Resonant atoms and molecules on the kagome lattice at filling 1

Each site of the infinite kagome lattice (corner-sharing triangles) holds any number of atoms a and molecules b, with n = n_a + 2n_b. A site has 4 neighbours.
H = −Σ_⟨ij⟩ K_ij + Σ u_i, with K_ij = a_i†a_j + ½b_i†b_j + h.c. and u = 3n(n − 1) + 6n_b − (3/2)(b†a² + h.c.).
Bound e, the lowest energy per site at mean density ⟨n⟩ = 1.

Bounds and percentage ranges are rounded outwards (lower ends down, upper ends up), and the tail's coefficients down. Gaps and other percentages come from the printed numbers.

Anderson's bound writes H as a sum of overlapping cluster Hamiltonians h, each at least its lowest level. Single bonds need no chemical potential here. Each h conserves N = Σ n, so small N can be diagonalized (levels at or near the minimum are rounded down, to certified floors). For the tail of large N, h is bounded by a sum of one-site floors, since ±K_ij ≤ n_i + n_j, and b†a² + h.c. ≤ 4n_b + ¼n_a(n_a − 1) gives u ≥ −(21/8)n + (21/8)n².
A bond has h = −K₁₂ + ¼(u₁ + u₂). On |b, 0⟩, |a, a⟩, |a², 0⟩ (symmetrized) it is [5/2, 0, −(3/8)√2; 0, 0, −2; −(3/8)√2, −2, 3/2]. For N = 0…3 the lowest levels are 0, −1, −1.4097, −1.135. For whole n the floor is 0.65625n² − 1.65625n ≥ 0.6n − 1.8875 on each end, so h ≥ 0.6N − 3.775, which is at least −1.375 from N = 4 on. So e ≥ 2 × (−1.4097) ≥ −2.820.

For the star of bonds around a site, let h be 0.59u − 0.19n at the centre, plus the mean of 0.41u + 0.52n − 2K over its 4 neighbours. For N = 0…10 the lowest levels are 0, −1.043, −1.544, −1.845, −1.9912, −1.9916, −1.845, −1.552, −1.116, −0.539, 0.179. For whole n the floor is 1.54875n² − 3.73875n ≥ 0.7n − 2.89 on the centre and 0.26906n² − 0.63907n ≥ 0.7n − 1.6019 on each of 4 tips, so h ≥ 0.7N − 9.2976, which is at least −1.5976 from N = 11 on. The stars add up to H with u replaced by u + 0.33n, so e ≥ −0.33 − 1.9916 ≥ −2.322.

Trial states bound e from above. The best Gutzwiller product of one-site states that was found has probabilities P(0), P(1), … ≈ 0.234, 0.553, 0.193, 0.019, 0.001, <0.001, … with |⟨a⟩| = 0.93 and |⟨b⟩| = 0.06. From its unrounded amplitudes, on-site energy 1.413 and hopping −3.454 give e ≤ −2.041. Products of clusters of 2 sites, holding 1/4 of the bonds, give −2.058. Those of 3 sites, holding 1/2 of the bonds, give −2.083.

In the table, a cluster's bonds first have equal weights within a class, each with its share of its ends. Then each u, n and bond gets its own weight. The chemical potential is optimized for every entry. Sectors up to the listed N are certified one by one, on symmetric states, which hold the lowest level by Perron–Frobenius. A double star is a bond and every bond that touches it. A star's rim is the bonds among its tips. 'With all neighbours' adds every adjacent site, and all bonds among them. An asterisk means that the tail's floor is reached, so a higher N could do better. Gaps from the reweighted bounds to −2.083 are relative to T = 3.46, the size of the hopping energy in the cluster product.
clusters | sites | N ≤ | states in the largest sector | e ≥ (equal) | e ≥ (reweighted) | gap | seconds
bonds | 2 | 18 | 195 | −2.820 | −2.820 | 21% | 0.2
pairs of adjacent bonds | 3 | 7 | 101 | −2.546 | −2.531 | 13% | 0.2
triangles | 3 | 7 | 38 | −2.530 | −2.530 | 13% | 0.05
stars | 5 | 10 | 816 | −2.330 | −2.322 | 6.9% | 0.3
stars with their rims | 5 | 10 | 1643 | −2.354 | −2.322 | 6.9% | 0.5
double stars | 7 | 14 | 154866 | −2.274* | −2.261* | 5.1% | 38
bonds with all neighbours | 7 | 14 | 154866 | −2.299 | −2.261* | 5.1% | 35

For the bonds with all neighbours, leaving the weights of n, of u or of the bonds unoptimized gives −2.263, −2.292 or −2.297. With all weights free, also making equivalent sites agree on every P(n) up to n = 4 gives −2.260. Thus −2.260 ≤ e ≤ −2.083, and the Gutzwiller bound is too high by 1.2% to 6.4% of T.

With the hopping scaled by s, using reweighted stars with their rims:
s | e ≥ | Gutzwiller e ≤
1/4 | −0.139 | −0.002
1/2 | −0.676 | −0.461
3/4 | −1.455 | −1.205
5/4 | −3.230 | −2.923
3/2 | −4.160 | −3.833
2 | −6.062 | −5.701
As e is concave in s, the true hopping energy at s = 1 is at least (−6.062 + 2.083)/1 = −3.979 and at most (−2.083 + 0.676)/0.5 = −2.814.